32 particles with the inverse-cube repulsion 1/r³ in a periodic 2D cell

32 identical classical particles lie in a periodic cell of area 32, which is a 60° rhombus. They and their images interact by v(r) = 1/r³. Enclose e₀, the least value of the energy per particle e.

Bounds, including those on the frustration, are rounded outwards (lower ones down, upper ones up). Gaps come from the printed bounds.

The edges are 6.079, 6.079, and the wave exp(2πik·x) with indices (n₁ n₂) has k² = q/27.713, where q = n₁² + n₂² − n₁n₂. Take Ewald's split v = s + w with s = ∫ exp(−τr²) τ^(1/2) dτ/Γ(3/2) over τ > π, and let a hat denote the Fourier transform. Then e = b + ½ Σ s(r) + ½ Σ m ŵ(k). The first sum is over a particle's partners and images, averaged over particles, and the second over k ≠ 0, with m = |Σ exp(2πik·x)|²/1024. The constant is b = [ŵ(0) − w(0)]/2 = 4.18879. Both sums are nonnegative, so e₀ ≥ 4.188.

A Bravais lattice fits if its reciprocal basis has integer indices with determinant ±32. The best found are:
basis | q | first three r (partners) | ½ Σ s | ½ Σ m ŵ | e, at most
(6 4) (1 6) | 28, 31 | 1.005 (2), 1.058 (2), 1.186 (2) | 0.17333 | 0.11184 | 4.4740
(2 6) (6 2) | 28, 28 | 1.005 (4), 1.316 (2), 1.52 (2) | 0.19483 | 0.12335 | 4.5070
(1 5) (7 3) | 21, 37 | 0.871 (2), 1.155 (2), 1.37 (2) | 0.3172 | 0.1822 | 4.689
(5 3) (1 7) | 19, 43 | 0.828 (2), 1.246 (2), 1.316 (2) | 0.422 | 0.230 | 4.841
The best of 304 numerical descents is lower by 0.0018. A particle's nearest partners average 0.19 at 0.94, 0.38 at 0.97–0.98, 0.75 at 1.02–1.03, 3.56 at 1.04–1.13, 0.75 at 1.15–1.16 and 0.19 at 1.22, and its verified energy gives e₀ ≤ 4.4722.

Following Delsarte and Yudin, move a function g(x) = Σ g_k cos(2πk·x)/32 from the first sum to the second. Both stay nonnegative if g lies below s summed over images and g_k ≥ −ŵ(k), and the bound rises by [g₀ − g(0)]/2. Linear programs find g, and Taylor bounds on boxes prove the inequality. Gaps are relative to the 0.283 between b and the upper bound. Unused waves have g_k = 0, so their ½ Σ m ŵ is dropped, which is listed for the best trial on the same scale. The relaxed (dual) optimum can give an unused wave an impossible m ≤ −0.002, and the first with k² < 5.5 is named.
q up to | waves | lower bound | gap | dropped | violated | seconds
9 | 36 | 4.235 | 84% | 39% | m(4 2) = −0.22 | 0.1
16 | 60 | 4.307 | 58% | 38% | m(5 3) = −0.22 | 0.2
31 | 120 | 4.3899 | 29% | 2.3% | m(7 6) = −0.13 | 0.2
61 | 222 | 4.4468 | 9.0% | under 0.1% | m(9 6) = −0.19 | 0.3
93 | 348 | 4.4495 | 8.0% | under 0.1% | m(11 8) = −0.021 | 0.4
139 | 510 | 4.4497 | 8.0% | under 0.1% | m(14 7) = −0.084 | 0.6
So 4.4497 ≤ e₀ ≤ 4.4722.

Some waves of the best certificate, with m averaged over those related by symmetry (uncertified; 0 means zero within the solvers' tolerance):
indices | number | q | k | ŵ | ŵ + g_k | m, relaxed | m, trial
(1 1) | 6 | 1 | 0.190 | 6.47 | 7.29 | 0 | 3×10⁻⁶
(2 1) | 6 | 3 | 0.329 | 3.62 | 4.20 | 0 | 5×10⁻⁶
(2 2) | 6 | 4 | 0.380 | 2.87 | 3.35 | 0 | 6×10⁻⁵
(3 2) | 12 | 7 | 0.503 | 1.56 | 1.81 | 0 | 8×10⁻⁵
(3 3) | 6 | 9 | 0.570 | 1.08 | 1.23 | 0 | 0.0002
(4 2) | 6 | 12 | 0.658 | 0.651 | 0.688 | 0 | 2×10⁻⁵
(4 3) | 12 | 13 | 0.685 | 0.553 | 0.561 | 0 | 0.00038
(4 4) | 6 | 16 | 0.760 | 0.344 | 0.307 | 0 | 7×10⁻⁵
(5 3) | 12 | 19 | 0.828 | 0.218 | 0.153 | 0 | 6×10⁻⁵
(5 4) | 12 | 21 | 0.871 | 0.162 | 0.0961 | 0 | 0.0017
(5 5) | 6 | 25 | 0.950 | 0.0908 | 0.021 | 0 | 0.0001
(6 3) | 6 | 27 | 0.987 | 0.0684 | 0.0053 | 0 | 0.028
(6 4) | 12 | 28 | 1.005 | 0.0594 | 9.6×10⁻⁶ | 0 | 0.028
(6 5) | 12 | 31 | 1.058 | 0.0391 | 0 | 0.38 | 0.36
(6 6) | 6 | 36 | 1.140 | 0.0198 | 0 | 0.19 | 0.020
(7 4) | 12 | 37 | 1.155 | 0.0173 | 0 | 0.029 | 0.013
(7 5) | 12 | 39 | 1.186 | 0.0132 | 0.00076 | 0 | 0.030
(7 6) | 12 | 43 | 1.246 | 0.00776 | 0.0018 | 0 | 0.022
(8 4) | 6 | 48 | 1.316 | 0.00403 | 0.011 | 0 | 0.0066
Over all waves, and from unrounded values, the trial's ½ Σ (ŵ + g_k) m is 42% of the gap, with 6% from (4 3), and its pairs' s − g is the rest.

The infinite triangular crystal has e = 4.4464. This cell provably frustrates it, by between 0.0033 and 0.026 per particle.